The one-dimensional soft-Coulomb model of H–He–H

Four electrons on a continuous line repel by w(r) = 1/√(r² + 1), in atomic units. Fixed nuclei of charges 1, 2 and 1 at x = −3.5, −0.5 and 3.5 attract each with v(x) = −1/√((x + 3.5)² + 1) − 2/√((x + 0.5)² + 1) − 1/√((x − 3.5)² + 1). E is the lowest singlet, and E′ the lowest triplet. Nuclear repulsion is not included.

Bounds, including those on v, orbital energies and Onsager's cost, are rounded outwards (lower ones down, upper ones up). Gaps and the percentage recovered come from the printed numbers.

Cutting the line at ±13 with Neumann conditions can only lower E, and v ≥ −0.325 outside. With one, two, three or four electrons out there, their repulsion dropped and the rest bounded as below, the energy is at least −4.313 − 0.325 = −4.638, −3.475 − 2 × 0.325 = −4.125, −2.080 − 3 × 0.325 = −3.055 or −4 × 0.325 = −1.300. So a lower bound for |x| < 13 holds on the whole line, up to −4.638.

At the nuclei, v(−3.5) = −1 − 2/√10 − 1/√50 = −1.774, v(−0.5) = −1/√10 − 2 − 1/√17 = −2.559 and v(3.5) = −1/√50 − 2/√17 − 1 = −1.626. Inside the cuts, orbitals 1 to 5 have energies of at least −2.080, −1.544, −1.353, −1.096, −0.808. Dropping w gives E ≥ −2 × 2.080 − 2 × 1.544 = −7.248.

Onsager: w is positive definite, so the four electrons with countercharges 0.9, 1.5 and 0.9 at −3.5, −0.5 and 3.5 have energy ≥ 0, self-terms included. In place of their repulsion, v becomes −0.1/√((x + 3.5)² + 1) − 0.5/√((x + 0.5)² + 1) − 0.1/√((x − 3.5)² + 1), at a cost of ½(4 + 0.9² + 1.5² + 0.9²)w(0) + 1.35w(3) + 1.35w(4) + 0.81w(7) ≤ 4.804. The new levels inside the cuts give E ≥ −2 × 0.360 − 2 × 0.168 − 4.804 = −5.860, recovering 57% of w's effect (about 2.43).

A preliminary trial state gives E ≤ −4.8. Bazley's inequality w ≥ P[P(w + c)⁻¹P]⁻¹P − c holds for any projection P and shift c > 0. If P keeps the orbital products with energy under the cutoff −4.8 + 6c, all others stay at or above −4.8, and a finite matrix gives the bound. Projected singly, the pairs in the orbitals (1,1,2,2), even or odd under exchange, would trade means for harmonic means:
pair | number | ⟨w⟩ | 1/⟨1/(w + 0.02)⟩ − 0.02
(1,1) even | 1 | 0.734 | 0.658
(1,2) odd | 3 | 0.491 − 0.080 ≈ 0.411 | 0.360
(1,2) even | 1 | 0.491 + 0.080 ≈ 0.571 | 0.465
(2,2) even | 1 | 0.508 | 0.359
First order is about −7.248 + 0.734 + 3 × 0.411 + 0.571 + 0.508 ≈ −4.202. The cutoff −4.68 keeps 184 singlets and gives −4.828. The best trial state's main configurations in the first eight orbitals have these uncertified weights.
orbitals | energy | in that matrix's lowest state | in the best trial state
(1,1,2,4) | −2 × 2.080 − 1.544 − 1.096 = −6.800 | 0.2456 | 0.2441
(1,1,2,3) | −2 × 2.080 − 1.544 − 1.353 = −7.057 | 0.2193 | 0.2175
(1,1,2,2) | −2 × 2.080 − 2 × 1.544 = −7.248 | 0.1869 | 0.1873
(1,1,3,3) | −2 × 2.080 − 2 × 1.353 = −6.866 | 0.1688 | 0.1639
(1,1,3,5) | −2 × 2.080 − 1.353 − 0.808 = −6.321 | 0.0587 | 0.0586
(1,1,4,4) | −2 × 2.080 − 2 × 1.096 = −6.352 | 0.0437 | 0.0435
(1,1,3,4) | −2 × 2.080 − 1.353 − 1.096 = −6.609 | 0.0172 | 0.0174
all others | – | 0.0598 | 0.0677

Rayleigh–Ritz with walls at ±13 gives upper bounds, and gaps are relative to w's effect, 2.43.
c | cutoff | Neumann states | lower | upper | gap | time
0.02 | −4.68 | 184 | −4.828 | −4.810 | 0.74% | 90 ms
0.15 | −3.9 | 507 | −4.8192 | −4.8125 | 0.28% | 0.20 s
0.3 | −3 | 1306 | −4.8161 | −4.8133 | 0.12% | 0.95 s
So −4.8161 ≤ E ≤ −4.8133. The trial state has ⟨Σw⟩ ≈ 2.03 and largest natural occupations 1.979, 1.299, 0.698, 0.017, with 1.09, 1.87 and 1.04 electrons nearest to x = −3.5, −0.5 and 3.5.

The same method encloses the other state.
state | bound without w (inside the cuts) | main orbitals and weight | lower | upper | minus E
lowest triplet | −7.057 | (1,1,2,3), 59% | −4.8097 | −4.8044 | [0.0036, 0.0117]

Moving the three nuclei gives:
spacings | nuclear repulsion | that plus E | E′ − E (≥ 0 by Lieb–Mattis)
2, 3 | 2w(2) + 2w(3) + w(5) = 1.7230 | [−3.5577, −3.5526] | [0.0653, 0.0781]
2.5, 3.5 | 2w(2.5) + 2w(3.5) + w(6) = 1.4566 | [−3.5585, −3.5536] | [0.0218, 0.0339]
3, 4 | 2w(3) + 2w(4) + w(7) = 1.25895 | [−3.5572, −3.5543] | [0.0036, 0.0117]
3.5, 4.5 | 2w(3.5) + 2w(4.5) + w(8) = 1.1073 | [−3.5651, −3.5582] | [0, 0.0104]
4.5, 5.5 | 2w(4.5) + 2w(5.5) + w(10) = 0.8911 | [−3.5748, −3.5673] | [0, 0.0089]